CH₃ torsion in 2-fluoro-5-methylthiophene: the A–E splitting

The CH₃ group of 2-fluoro-5-methylthiophene (SMILES Cc1ccc(F)s1) turns about its C–C bond. In cm⁻¹, on 2π-periodic functions,

H = −5.45 d²/dφ² + V, V = 251(1 − cos 3φ)/2 − 15(1 − cos 6φ)/2.

V was fitted to MP2/def2-TZVP energies along a relaxed scan, and F = 5.45 comes from the reduced moment of inertia; the rounded numbers define H.

H mixes the waves exp(imφ) only within a class of m modulo 3. Let E_A and E_E be the lowest levels for m ≡ 0 and m ≡ 1, and bound δ = E_E − E_A. All claims are about this model, not about experiment.

Bounds, including derived ones, are rounded outwards (lower ones down, upper ones up). Widths, ratios and the difference of two Ritz values come from the printed numbers.

With c = cos 3φ, V = 110.5 − 125.5c + 15c² ≥ 0. The positive function exp(bc) has local energy Hψ/ψ = V + 49.05(bc − b²(1 − c²)). At b = 0.9 that is 70.7695 − 81.355c + 54.7305c², least at c = 0.743, so by Barta's inequality both levels are at least 40.53.

In plane waves the diagonal is 5.45m² + 118, and m is coupled to m ± 3 by −62.75 and to m ± 6 by 3.75. For E_E keep the 3 waves m = −2, 1, 4, whose diagonal entries are 139.8, 123.45, 205.2. The lowest eigenvector of this block is about (0.552, 0.775, 0.308), and gives E_E ≤ 53.9.

Since V ≥ 0 and E_E ≤ 53.9, on the omitted waves H − E_E is at least the diagonal matrix 5.45m² − 53.9, which is 82.35 at m = −5, 213.15 at m = 7, 294.9 at m = −8 and 491.1 at m = 10, and larger beyond. Eliminating them (a Schur complement) therefore takes at most Σₘ H_am H_mb/(5.45m² − 53.9) from the block, as a matrix in a and b. The corners lose 62.75²/82.35 + 3.75²/294.9 = 47.863 at m = −2 and 62.75²/213.15 + 3.75²/491.1 = 18.502 at m = 4; the off-diagonal entries beside them lose −2.86 and −1.10, and the diagonal loses 0.237 at m = 1. With 36.4 subtracted from its diagonal, the lowered block has the positive pivots 55.54, 22.22, 0.75. So E_E ≥ 36.4.

Keeping more waves of least |m| in each class gives:

waves | E_A | E_E | δ | width/final δ | time
1 | ≤ 118.0 | ≤ 123.5 | no bound | – | 2 ms
3 | [43.25, 51.82] | [36.4, 53.9] | [−16, 11] | 280 | 10 ms
5 | [47.326, 47.419] | [47.37, 47.63] | [−0.05, 0.31] | 3.7 | 20 ms
7 | [47.348597, 47.348680] | [47.44501, 47.44573] | [0.09633, 0.09714] | 0.0084 | 40 ms
9 | [47.34860996, 47.34861058] | [47.44513690, 47.44513747] | [0.0965263, 0.0965276] | 1.3×10⁻⁵ | 60 ms

With 1 wave the omitted floor, 49.05 at |m| = 3, is not above the rounded upper bound 118, so E_A has no Schur bound. Barta's bound misses E_A by 6.8, or 70 times δ, and the Schur bound overtakes it with 3 waves. The two levels' brackets separate with 7 waves. The difference of two Ritz values is no bound: with 5 waves it is 0.21. For 2-fluoro-5-methylthiophene the splitting is 2.8937 to 2.8939 GHz, 0.0177 of the free rotor's value 5.45 cm⁻¹.

Changing one thing at a time:

change | waves | E_A | δ | lower end/0.0965263
CD₃ (F = 2.81) | 11 | [34.349, 34.350] | [0.002741, 0.002742] | 0.0284
CT₃ (F = 1.93) | 13 | [28.558, 28.559] | [0.0002061, 0.0002062] | 0.00214
cos 6φ term dropped | 11 | [52.149, 52.150] | [0.0840599, 0.0840601] | 0.871
coefficient 251 lowered to 210 | 9 | [42.251, 42.252] | [0.1799, 0.1800] | 1.86
coefficient 251 raised to 290 | 9 | [51.776, 51.777] | [0.05517, 0.05518] | 0.572

Without the term in cos 6φ H is Mathieu's operator with q = 251/49.05 ≈ 5.11723. The deep-well formula 294.3·√(2/π)·q^(3/4)·exp(−4√q) gives 0.09393, which is 1.12 times the certified 0.0840599.

Gaps and ratios use the printed bounds unless stated. Intermediate decimals and uncertified values are each rounded from full precision. The final splitting is the row with 9 waves.